Two-electron density-matrix bounds for S₃⁻ with S–S at 2.4 Å, (13e, 9o)

The model geometry is C2v, with these bond lengths in Å: S1–S2, S2–S3 2.01. Angle: S1–S2–S3 116°. From there S1–S2 and S2–S3 are set to 2.4 Å, the pieces moving rigidly. H is the Coulomb Hamiltonian of 13 electrons in the 9 natural orbitals of a ²B₁ CASSCF/cc-pVDZ solution, with 18 inner orbitals (9 a₁, 1 a₂, 2 b₁, 6 b₂) kept full. This finite model is defined by its integrals in double precision, and its lower bounds say nothing about the continuum.

Orbitals (C2v labels; main atomic weights):
1 (a₁): nonbonding; S1/S3 3p 83%, S2 3s 10%
2 (b₂): in-plane π(S–S); S1/S3 3p 85%, S2 3p 14%
3 (b₁): π(S–S); S2 3p 66%, S1/S3 3p 34%
4 (a₂): nonbonding π; S1/S3 3p 100%
5 (a₁): σ(S–S); S2 3p 57%, S1/S3 3p 41%
6 (b₂): σ(S–S); S1/S3 3p 63%, S2 3p 36%
7 (b₁): π*(S–S); S1/S3 3p 66%, S2 3p 34%
8 (a₁): σ*(S–S); S1/S3 3p 61%, S2 3p 32%
9 (b₂): σ*(S–S); S1/S3 3p 51%, S2 3p 45%

The determinant Φ with occupations |222222100⟩ and unpaired spins up lies at −1192.5363 hartree. E is H's lowest doublet eigenvalue, in millihartree (mEh) from there, and −E will be called the correlation energy. How closely does each positivity condition bound E, and what does it forbid?

Energy bounds are rounded outwards (lower ones down, upper ones up). The gaps and percentages that follow come from the printed numbers, and are rounded down where marked ≥.

⟨H⟩ is linear in the one- and two-electron density matrices (the moments), so its minimum under conditions that every state obeys is a lower bound, here certified in interval arithmetic. The minimizing moments are called the optimum. With annihilators a, occupations n = a†a and their total N, ⟨B†B⟩ ≥ 0 for any linear combination B of monomials aa (D), a†a† (Q) or a†a (G). For aaa (T1) or a†aa (T2), the three-electron terms cancel in ⟨B†B + BB†⟩ ≥ 0. With S_z = S = 1/2, the sum rules are ⟨X(N↑ − 7)⟩ = ⟨X(N↓ − 6)⟩ = ⟨XS₊⟩ = 0 for X = 1 or a†a. They fix 21 ↑↑, 42 ↑↓ and 15 ↓↓ electron pairs, and 1, 6 and 3 hole pairs. The 1,271 distinct moments fill blocks of these sizes.
operators | A₁ | A₂ | B₁ | B₂
D, Q, ΔS_z = 0 | 23 | 18 | 18 | 22
D, Q, ΔS_z = ±1 | 7 | 9 | 9 | 11
G, ΔS_z = 0 | 46 | 36 | 36 | 44
G, ΔS_z = ±1 | 23 | 18 | 18 | 22
T1, ΔS_z = ±1/2 | 81 | 83 | 79 | 81
T1, ΔS_z = ±3/2 | 19 | 25 | 21 | 19
T2, ΔS_z = ±1/2 | 270 | 258 | 255 | 270
T2, ΔS_z = ±3/2 | 81 | 83 | 79 | 81

H couples Φ by V = 93 mEh to a function with occupations |222121210⟩ that lies Δ = 319 above it, so those two alone reach about Δ/2 − √(V² + Δ²/4) = −25. Full CI (473 ²B₁ functions) gives a state Ψ with the leading weights |222222100⟩ 0.837, |222121210⟩ 0.036, |222112201⟩ 0.016, |222211111⟩ 0.016, |221212210⟩ 0.013, |221221201⟩ 0.011 and occupations 1.978, 1.977, 1.967, 1.927, 1.912, 1.895, 1.098, 0.144, 0.101. Ψ proves E ≤ −106.11 and is numerically exact, so a lower bound's gap to that is its own slack. Among cheaper upper bounds, CISD (75 functions) gives −94.2, CISDT (245 functions) gives −101.3 and CISDTQ (422 functions) gives −105.80, with excitations counted by orbital occupations.

In the ladder, Pauli caps each spin orbital at one electron. An eigenvalue is the least value of a condition's mean square over B with coefficients of norm 1, and the last column has those below −10⁻⁵ of the next two conditions, at each optimum.
conditions | E ≥ | gap | gap over −E | seconds | eigenvalues
D | −8463 | 8356.89 | 7876% | 0.9 | Q −5.5, G −36
D+Pauli | −7302 | 7195.89 | 6782% | 0.6 | Q −1.0, G −11
DQ | −516 | 409.89 | 386% | 0.7 | G −1.1, T1 −0.42
DG | −166.8 | 60.69 | 57% | 0.9 | Q −0.21, T1 −0.14
DQG | −118.89 | 12.78 | 12% | 1.0 | T1 −0.0083, T2 −0.019
DQG+T1 | −117.94 | 11.83 | 11% | 2.0 | T2 −0.014
DQG+T2 | −109.77 | 3.66 | 3.4% | 16 | –
DQG+T1+T2 | −109.77 | 3.66 | 3.4% | 19 | –

D alone lets orbital 5 [σ(S–S)] hold 3.84 electrons, and Pauli closes 14% of the D gap.

The D+Pauli optimum violates Q, for example on orbital 4 [nonbonding π]. For B = a†₄↑a†₄↓, B†B = (1−n₄↑)(1−n₄↓) = 1 − n₄↑ − n₄↓ + n₄↑n₄↓ has the mean 0.001 in Ψ, but −0.994 in that optimum. In all, Q closes 94% of the D+Pauli gap. Imposing this inequality alone gains next to nothing.

The DQ optimum violates G, for example on orbitals 4 [nonbonding π], 7 [π*(S–S)] and 8, 9 [σ*(S–S)]. Take B₁ = a†₄↓a₈↑ and B₂ = a†₇↓a₉↑.
rounded mean of | Ψ | DQ
B₁†B₁ = (1−n₄↓)n₈↑ = n₈↑ − n₄↓n₈↑ | 0.031 | 0.079
B₂†B₂ = (1−n₇↓)n₉↑ = n₉↑ − n₇↓n₉↑ | 0.028 | 0.025
B₁†B₂ = a†₈↑a₄↓a†₇↓a₉↑ = −a†₇↓a†₈↑a₉↑a₄↓ | 0.000 | 0.314
In the last column the cross term's size exceeds the Cauchy–Schwarz limit √(0.079×0.025) = 0.044. For B = B₁ − B₂, ⟨B†B⟩ = 0.079 + 0.025 − 2×0.314 = −0.524, against 0.059 in Ψ. In all, G closes 97% of the DQ gap. Imposing this 2×2 block alone gives E ≥ −514, or 0.5% of the gain from G. All of G on these 4 orbitals gives E ≥ −497, or 4.8% of that gain.

The DG optimum violates Q, for example on orbitals 4 [nonbonding π] and 7 [π*(S–S)]. For B = a†₄↓a†₇↑, B†B = (1−n₄↓)(1−n₇↑) = 1 − n₄↓ − n₇↑ + n₄↓n₇↑ has the mean 0.001 in Ψ, but −0.066 in that optimum. In all, Q closes 79% of the DG gap. Imposing this inequality alone gives E ≥ −166.4, or 0.8% of the gain from Q. All of Q on these 2 orbitals gives E ≥ −165.0, or 3.8% of that gain.

The DQG optimum violates T1, for example on orbitals 2 [in-plane π(S–S)], 5, 6 [σ(S–S)] and 9 [σ*(S–S)]. Take B₁ = a₉↓a₅↓a₂↓ and B₂ = a₉↓a₆↓a₅↓ (braces are anticommutators).
rounded mean of | Ψ | DQG
{B₁†, B₁} = n₂↓n₅↓n₉↓ + (1−n₂↓)(1−n₅↓)(1−n₉↓) = 1 − n₂↓ − n₅↓ − n₉↓ + n₂↓n₅↓ + n₂↓n₉↓ + n₅↓n₉↓ | 0.0215 | 0.0246
{B₂†, B₂} = n₅↓n₆↓n₉↓ + (1−n₅↓)(1−n₆↓)(1−n₉↓) | 0.0096 | 0.0067
{B₁†, B₂} = −[n₅↓n₉↓ − (1−n₅↓)(1−n₉↓)]a†₂↓a₆↓ = (1 − n₅↓ − n₉↓)a†₂↓a₆↓ | −0.0080 | −0.0142
In the last column the cross term's size exceeds the Cauchy–Schwarz limit √(0.0246×0.0067) = 0.0128. For B = B₁ + 2B₂, ⟨B†B + BB†⟩ = 0.0246 + 4×0.0067 − 4×0.0142 = −0.0054, against 0.0279 in Ψ. In all, T1 closes 7.4% of the DQG gap. Imposing this 2×2 block alone gains next to nothing. All of T1 on these 4 orbitals gains next to nothing.

The DQG optimum violates T2, for example on orbitals 3 [π(S–S)], 4 [nonbonding π], 6 [σ(S–S)], 7 [π*(S–S)] and 9 [σ*(S–S)]. Take B₁ = a†₉↑a₄↓a₃↓ and B₂ = a†₆↑a₇↓a₄↓.
rounded mean of | Ψ | DQG
{B₁†, B₁} = n₃↓n₄↓(1−n₉↑) + (1−n₃↓)(1−n₄↓)n₉↑ = n₉↑ + n₃↓n₄↓ − n₃↓n₉↑ − n₄↓n₉↑ | 0.8728 | 0.8465
{B₂†, B₂} = n₄↓(1−n₆↑)n₇↓ + (1−n₄↓)n₆↑(1−n₇↓) | 0.0110 | 0.0071
{B₁†, B₂} = [n₄↓ + (1−n₄↓)]a†₃↓a†₆↑a₉↑a₇↓ = a†₃↓a†₆↑a₉↑a₇↓ | 0.0809 | 0.0915
In the last column the cross term's size exceeds the Cauchy–Schwarz limit √(0.8465×0.0071) = 0.0775. For B = B₁ − 7B₂, ⟨B†B + BB†⟩ = 0.8465 + 49×0.0071 − 14×0.0915 = −0.0866, against 0.2792 in Ψ. In all, T2 closes 71% of the DQG gap. Imposing this 2×2 block alone gains next to nothing. All of T2 on these 5 orbitals gives E ≥ −118.86, or 0.3% of the gain from T2.

The DQG+T1 optimum violates T2, for example on orbitals 5, 6 [σ(S–S)] and 8, 9 [σ*(S–S)]. Take B₁ = a†₅↓a₈↑a₆↑, B₂ = a†₆↓a₈↑a₅↑ and B₃ = a†₈↓a₉↑a₈↑.
rounded mean of | Ψ | DQG+T1
{B₁†, B₁} = (1−n₅↓)n₆↑n₈↑ + n₅↓(1−n₆↑)(1−n₈↑) = n₅↓ − n₅↓n₆↑ − n₅↓n₈↑ + n₆↑n₈↑ | 0.0271 | 0.0366
{B₂†, B₂} = n₅↑(1−n₆↓)n₈↑ + (1−n₅↑)n₆↓(1−n₈↑) | 0.0245 | 0.0292
{B₃†, B₃} = n₈↑(1−n₈↓)n₉↑ + (1−n₈↑)n₈↓(1−n₉↑) | 0.0277 | 0.0203
{B₁†, B₂} = −[n₈↑ + (1−n₈↑)]a†₆↑a†₆↓a₅↓a₅↑ = −a†₆↑a†₆↓a₅↓a₅↑ | −0.0117 | −0.0171
{B₁†, B₃} = −[n₈↑ + (1−n₈↑)]a†₆↑a†₈↓a₉↑a₅↓ = −a†₆↑a†₈↓a₉↑a₅↓ | 0.0086 | 0.0089
{B₂†, B₃} = −[n₈↑ + (1−n₈↑)]a†₅↑a†₈↓a₉↑a₆↓ = −a†₅↑a†₈↓a₉↑a₆↓ | 0.0149 | 0.0185
For B = B₁ + 2B₂ − 2B₃, the last column gives ⟨B†B + BB†⟩ = 0.0366 + 4×0.0292 + 4×0.0203 − 4×0.0171 − 4×0.0089 − 8×0.0185 = −0.0174, against 0.0355 in Ψ. In all, T2 closes 69% of the DQG+T1 gap. Imposing this 3×3 block alone gains next to nothing. All of T2 on these 4 orbitals gives E ≥ −117.87, or 0.9% of the gain from T2.

The optima's moments, here and above, are uncertified. In this selection, n with no arrow counts both spins, and S is an orbital's spin.
rounded mean of | Ψ | DQG+T1+T2 | DQG+T1 | DQG | DQ
n₁ | 1.978 | 1.973 | 1.964 | 1.965 | 1.639
n₂ | 1.977 | 1.971 | 1.955 | 1.954 | 1.655
n₃ | 1.967 | 1.965 | 1.959 | 1.961 | 1.871
n₄ | 1.927 | 1.916 | 1.902 | 1.898 | 1.453
n₅ | 1.912 | 1.899 | 1.885 | 1.884 | 1.823
n₆ | 1.895 | 1.882 | 1.873 | 1.872 | 1.751
n₇ | 1.098 | 1.113 | 1.136 | 1.143 | 1.225
n₈ | 0.144 | 0.162 | 0.193 | 0.192 | 0.895
n₉ | 0.101 | 0.119 | 0.134 | 0.132 | 0.688
a†₈↑a†₈↓a₅↓a₅↑ | −0.094 | −0.100 | −0.115 | −0.118 | −0.039
a†₈↑a†₈↓a₆↓a₆↑ | −0.081 | −0.086 | −0.092 | −0.093 | −0.053
a†₉↑a†₉↓a₆↓a₆↑ | −0.070 | −0.075 | −0.088 | −0.098 | −0.059
S₆·S₈ | −0.029 | −0.029 | −0.033 | −0.032 | −0.036
S₅·S₉ | −0.013 | −0.014 | −0.014 | −0.013 | 0.007

So −109.77 ≤ E ≤ −106.11. CISD provably holds at least 94.2/118.89 ≥ 79.2% of the correlation energy by DQG, and 94.2/109.77 ≥ 85.8% by DQG+T1+T2.